One electron on the bare nuclei of CH₂F₃P (SMILES FC(F)(F)P)

The 7 nuclei of CH₂F₃P are fixed by this idealized Z-matrix, in bohr and degrees:
F1
C2 F1 2.5
F3 C2 2.5 F1 113
F4 C2 2.5 F1 113 F3 130
P5 C2 3.35 F1 105 F3 −115
H6 P5 2.65 C2 96 F1 50
H7 P5 2.65 C2 96 F1 −50
One nonrelativistic electron in ℝ³ has H = −½Δ − Σ Zᵢ/rᵢ in atomic units. We enclose the deepest levels of this ion, CH₂F₃P⁴⁹⁺.

Bounds are rounded outwards (lower ones down, upper ones up). Percentages come from the printed numbers.

Near a nucleus Z, the other 6 attract by Φ + U₁ + U₂ + …, where the multipole Uₗ has the angular mean square (Mₗrˡ)²/(2l+1), so M₁ is the field. Its 1s level should be near e = −Z²/2 − Φ. Distances are shown rounded, but all sums use them unrounded.
F1: Φ = 6/2.5 + 2×9/4.17 + 15/4.67 + 2×1/4.78 ≈ 10.347, so e ≈ −50.847. The fields, 0.96 from C2, 0.69 from P5, 0.52 from F3, 0.52 from F4 and 2 more, combine to M₁ = 2.37; M₂ = 0.558 and M₃ = 0.160.
F3 and F4: Φ = 2×9/4.17 + 6/2.5 + 15/4.70 + 1/5.19 + 1/6.62 ≈ 10.253, so e ≈ −50.753. The fields at F3, 0.96 from C2, 0.68 from P5, 0.52 from F1, 0.52 from F4 and 2 more, combine to M₁ = 2.37; M₂ = 0.566 and M₃ = 0.162.
P5: Φ = 9/4.67 + 6/3.35 + 2×9/4.70 + 2×1/2.65 ≈ 8.304, so e ≈ −120.804. The fields, 0.53 from C2, 0.41 from F1, 0.41 from F3, 0.41 from F4 and 2 more, combine to M₁ = 1.57; M₂ = 0.267 and M₃ = 0.075.

Cutting space into disjoint balls and their exterior, with Neumann conditions, lowers every level. For a nucleus alone in a ball of radius d, the slopes of hydrogen's regular s and p solutions at Zd give floors, in units of Z²: P (d = 1) has its first two levels above −0.501×225 and −0.126×225; F (d = 1) has its first two levels above −0.501×81 and −0.149×81; C (d = 0.7) has no level under −0.522×36; H (d = 0.5) has no level under −3.056. In C2's ball the others attract by at most Σ Z/(distance − 0.7) ≈ 3×9/1.8 + 15/2.65 + 2×1/3.78, which rounds up to 21.2. The exterior's potential is harmonic, so it is lowest on some ball's surface. For each ball, here are that attraction, the floors under its first two levels, and the floor under the potential on its surface.
ball | others | first | second | surface
F1 | 14.3 | −54.9 | −26.4 | −23.3
C2 | 21.2 | −40.0 | – | −29.8
F3, F4 | 14.2 | −54.8 | −26.3 | −23.2
P5 | 11.1 | −123.9 | −39.5 | −26.1
H6 (the worst H) | 14.3 | −17.4 | – | −16.3
So at most 4 levels lie under ρ = −40, set by C2's first level, and the ground energy is at least −123.9, against −1250 for the united atom. The balls tried give no ρ a full hartree above the 1s levels of C, so those aren't enclosed.

With that count, Temple's lower bound lies about σ²/(−40 − e) under the energy of a trial function with variance σ². A plain 1s has σ² ≈ M₁²/Z² + 9M₂²/2Z⁴ + 45M₃²/Z⁶. The factor 1 + Σ Uₗ(1/(lZ²) + r/((l+1)Z)), over l ≤ L, cancels those multipoles and gains about 9M₁²/4Z⁴ + 15M₂²/2Z⁶ + 525M₃²/8Z⁸.
F1: σ² ≈ 2.37²/81 + 0.558²/1458 + 0.160²/11810 ≈ 0.070, and with every remainder bounded it is at most 0.070, costing 0.070/10.8 = 0.0065. Polarizing gains 0.0019 + 4.4×10⁻⁶ + 3.9×10⁻⁸, and leaves σ² ≤ 0.00035, 3.2×10⁻⁵, 2.8×10⁻⁵ for L = 1, 2, 3.
F3 and F4: σ² ≈ 2.37²/81 + 0.566²/1458 + 0.162²/11810 ≈ 0.070, and with every remainder bounded it is at most 0.070, costing 0.070/10.8 = 0.0065. Polarizing gains 0.0019 + 4.5×10⁻⁶ + 4.0×10⁻⁸, and leaves σ² ≤ 0.00035, 3.2×10⁻⁵, 2.8×10⁻⁵ for L = 1, 2, 3.
P5: σ² ≈ 1.57²/225 + 0.267²/11250 + 0.075²/253125 ≈ 0.011, and with every remainder bounded it is at most 0.011, costing 0.011/80.8 = 0.00014. Polarizing gains 0.00011 + 4.7×10⁻⁸ + 1.4×10⁻¹⁰, and leaves σ² ≤ 7.4×10⁻⁶, 1.2×10⁻⁷, 8.7×10⁻⁸ for L = 1, 2, 3.

Lehmann's method treats the 4 functions together: if (H−λ)(H−ρ) is negative on the span of m of them, m levels lie between λ and ρ. Terms between sites are bounded by Cauchy–Schwarz. This and Ritz's upper bounds take 0.4 s of interval arithmetic. The table has each level's enclosure without polarization, its widths before rounding as L grows, and the best enclosure.
level | near | L=0 | widths at L=1, 2, 3 | best | width/Φ
1 | P5 | [−120.80444, −120.80429] | 9×10⁻⁸, 1×10⁻⁹, 9×10⁻¹⁰ | [−120.804407530, −120.804407528] | 2×10⁻⁸%
2 | F1 | [−50.8540, −50.8474] | 3×10⁻⁵, 3×10⁻⁶, 2×10⁻⁶ | [−50.849434, −50.849431] | 3×10⁻⁵%
3 | F3/F4 | [−50.7592, −50.7525] | 3×10⁻⁵, 3×10⁻⁶, 2×10⁻⁶ | [−50.754538, −50.754535] | 3×10⁻⁵%
4 | F3/F4 | [−50.7592, −50.7525] | 3×10⁻⁵, 3×10⁻⁶, 2×10⁻⁶ | [−50.754538, −50.754535] | 3×10⁻⁵%

F3 and F4, 4.17 apart, have an element of H − e of at most 2×10⁻⁹ between their functions. Levels 3 and 4 aren't resolved, and differ by at most 3.0×10⁻⁶. The F levels spread over at least 0.0948, from F1 up to F3/F4. To more digits F1's e is in [−50.8474934, −50.8474933], so level 2 lies between 0.00193 and 0.00195 below it. The balls' −123.9 was 2.6% too low.